Temple's bound by hand for the lowest Pᵉ level of charges −2, −1, +8 with masses 3, 1, 20

Particles 1, 2 and 3 have charges −2, −1, +8 and masses 3, 1, 20, and move in continuous space. With ħ = 1,
H = p₁²/6 + p₂²/2 + p₃²/40 − 16/r₁ − 8/r₂ + 2/r₁₂,
where r₁ and r₂ are measured from particle 3 and p₃ = −p₁ − p₂.
The Pᵉ sector has L = 1 and even parity. It has no s orbitals, so its continuum starts at E∞ = −83.47826086…, the 2p energy of the pair (1, 3), whose reduced mass is about 2.609. Enclose its lowest level E₁ with a single exponential, relative to the binding energy B = E∞ − E₁.

Bounds are rounded outwards (lower ones down, upper ones up). Gaps and the final percentages come from the printed numbers.

Removing the recoil. Particle 3's kinetic energy and a share of particle 1's attraction form a hydrogenic problem, with no s wave in this sector, so p₃²/40 − 2.09/r₁ ≥ −20 × 2.09²/8. That leaves an atom with a fixed centre:
H ≥ H′ = p₁²/6 + p₂²/2 − 13.91/r₁ − 8/r₂ + 2/r₁₂ − 10.92025

The next level. Removing the positive term 2/r₁₂ lowers the first levels to −91.478… (2p2p), −87.033… (2p3p) and −85.478… (2p4p). On 2p2p and 2p3p, r₁₂ has the matrix D ≈ [0.6385, −0.2179; −0.2179, 1.569], and by Cauchy–Schwarz 1/r₁₂ is at least the operator that is D⁻¹ on them and 0 elsewhere (Bazley's projection). Adding 2D⁻¹ to their energies gives [−88.190, 0.457; 0.457, −85.695], with eigenvalues −88.271 and −85.614. 2p4p and the higher states stay put, so, rounding down, E₂ ≥ −85.62. With no level in between, (H − E₁)(H + 85.62) ≥ 0, which is Temple's E₁ ≥ ⟨H⟩ − σ²/(−85.62 − ⟨H⟩) for a state with ⟨H⟩ < −85.62 and variance σ².

An uncorrelated function. Take φ = A exp(−20.9r₁ − 2.6r₂), with wⱼ = xⱼ + iyⱼ, A = w₁z₂ − z₁w₂ and θᵢ the angle at particle i:
Hφ/φ ≈ −87.2709 + 7/(300r₁) − 2.54/r₂ + 2/r₁₂ − 2.717 cos θ₃.
Here ⟨1/r₁⟩ = 10.45, ⟨1/r₂⟩ = 1.3, ⟨1/r₁₂⟩ ≈ 1.2811 and ⟨cos θ₃⟩ = 0, so ⟨H⟩ ≈ −87.2709 + 0.2438 − 3.3020 + 2.5622 = −87.7669, which rounds up to −87.766. Also ⟨1/r₁₂²⟩ ≈ 2.1637, ⟨1/r₁²⟩ = 43681/300, ⟨1/(r₁r₁₂)⟩ ≈ 13.452, ⟨1/r₂²⟩ = 169/75, ⟨1/(r₂r₁₂)⟩ ≈ 2.1787, ⟨cos² θ₃⟩ = 0.2 and ⟨cos θ₃/r₁₂⟩ ≈ 0.049116. The covariances of 1/r₁, 1/r₂, 1/r₁₂ and cos θ₃ are
[36.4, 0, 0.0645, 0; 0, 0.563, 0.513, 0; 0.0645, 0.513, 0.522, 0.0491; 0, 0, 0.0491, 0.200].
Weighted by the coefficients in Hφ/φ, the diagonal gives 0.02 + 3.63 + 2.09 + 1.48 and the cross terms −5.74, so σ² ≈ 1.48. Subtracting 1.48/2.146 gives −88.456 ≤ E₁ ≤ −87.766.

A correlated function. Take φ = A exp(−20.9r₁ − 2.6r₂ − 0.25r₁₂):
Hφ/φ ≈ −87.3126 + 7/(300r₁) − 2.54/r₂ + 8/(3r₁₂) − (209/120) cos θ₁ − 0.65 cos θ₂ − 2.717 cos θ₃.
Here ⟨1/r₁⟩ ≈ 10.4653, ⟨1/r₂⟩ ≈ 1.42285, ⟨1/r₁₂⟩ ≈ 1.40259, ⟨cos θ₁⟩ ≈ 0.122258, ⟨cos θ₂⟩ ≈ 0.982763 and ⟨cos θ₃⟩ ≈ 0.0117555, so ⟨H⟩ ≈ −87.3126 + 0.2442 − 3.6140 + 3.7402 − 0.2129 − 0.6388 − 0.0319 = −87.8258, which rounds up to −87.825. The covariances of 1/r₁, 1/r₂, 1/r₁₂, cos θ₁, cos θ₂ and cos θ₃ are
[36.5, 0.00727, 0.0756, −0.251, 0.0581, −0.0242; 0.00727, 0.672, 0.608, 0.0581, −0.0191, −2.28e-4; 0.0756, 0.608, 0.625, −0.00224, −0.0180, 0.0581; −0.251, 0.0581, −0.00224, 0.198, −0.00172, −0.193; 0.0581, −0.0191, −0.0180, −0.00172, 0.00141, −0.00182; −0.0242, −2.28e-4, 0.0581, −0.193, −0.00182, 0.200].
Weighted by the coefficients in Hφ/φ, the diagonal gives 0.020 + 4.335 + 4.444 + 0.601 + 0.0006 + 1.476 and the cross terms −10.354, so σ² ≈ 0.523. Subtracting 0.523/2.205 gives −88.063 ≤ E₁ ≤ −87.825.

For scale, a separate calculation with 111 Hylleraas terms gives −87.8327523 ≤ E₁ ≤ −87.8327444, whose upper end gives B ≈ 4.35. These are several choices of exp(−αr₁ − βr₂ + γr₁₂), some tuned on a coarse grid:
choice | α, β, γ | E₁ ≤ | σ² | E₁ ≥ | gap/B
hydrogenic | 20.8695…, 3.8095…, 0 | −87.400 | 5.80 | −90.66 | 0.75
tuned for ⟨H⟩ at γ = 0 | 20.9, 3, 0 | −87.810 | 1.553 | −88.520 | 0.16
tuned for Temple at γ = 0 | 20.9, 2.6, 0 | −87.766 | 1.48 | −88.456 | 0.16
tuned for ⟨H⟩ | 20.9, 2.6, −0.3 | −87.82746 | 0.5664 | −88.085 | 0.059
tuned for Temple | 20.9, 2.6, −0.25 | −87.825 | 0.523 | −88.063 | 0.055
exact cusps | 20.8695…, 3.8095…, 0.75 | −87.598 | 16.3 | −95.84 | 1.9

One more term, ψ = (1 + t f) A exp(−20.9r₁ − 2.6r₂ − 0.25r₁₂), with t chosen for the lower bound:
f | t | E₁ ≤ | σ² | E₁ ≥ | gap/B
r₁₂² | −0.02 | −87.8274 | 0.503 | −88.056 | 0.053
r₁r₂ cos θ₃ | 0.058 | −87.826 | 0.480 | −88.044 | 0.050
(r₁ − r₂)² | −0.015 | −87.827 | 0.504 | −88.056 | 0.053
r₁r₂ | 0.043 | −87.8259 | 0.486 | −88.047 | 0.051
r₁ | 0.053 | −87.8267 | 0.463 | −88.037 | 0.048
r₂² | 0.24 | −87.7333 | 0.621 | −88.028 | 0.068
The table leaves out f = r₁₂, r₂ and (r₁₂ − r₂), each of which removes under 3% of the lower bound's error. For f = r₂², in Lehmann's form, E₁ ≥ −85.62 + ‖(H + 85.62)ψ‖²/⟨ψ|H + 85.62|ψ⟩ ≈ −85.62 − (5.389 + 8.912t + 4.945t²)/(2.206 + 3.980t + 1.469t²), which at t = 0.24 is at least −88.028.

Measured from −87.8327444, that function's upper bound is 2.3% of B higher and its lower bound 4.5% lower, against 84% without repulsion. Bazley's small matrix itself gives E₁ ≥ −88.28, which is 10% lower.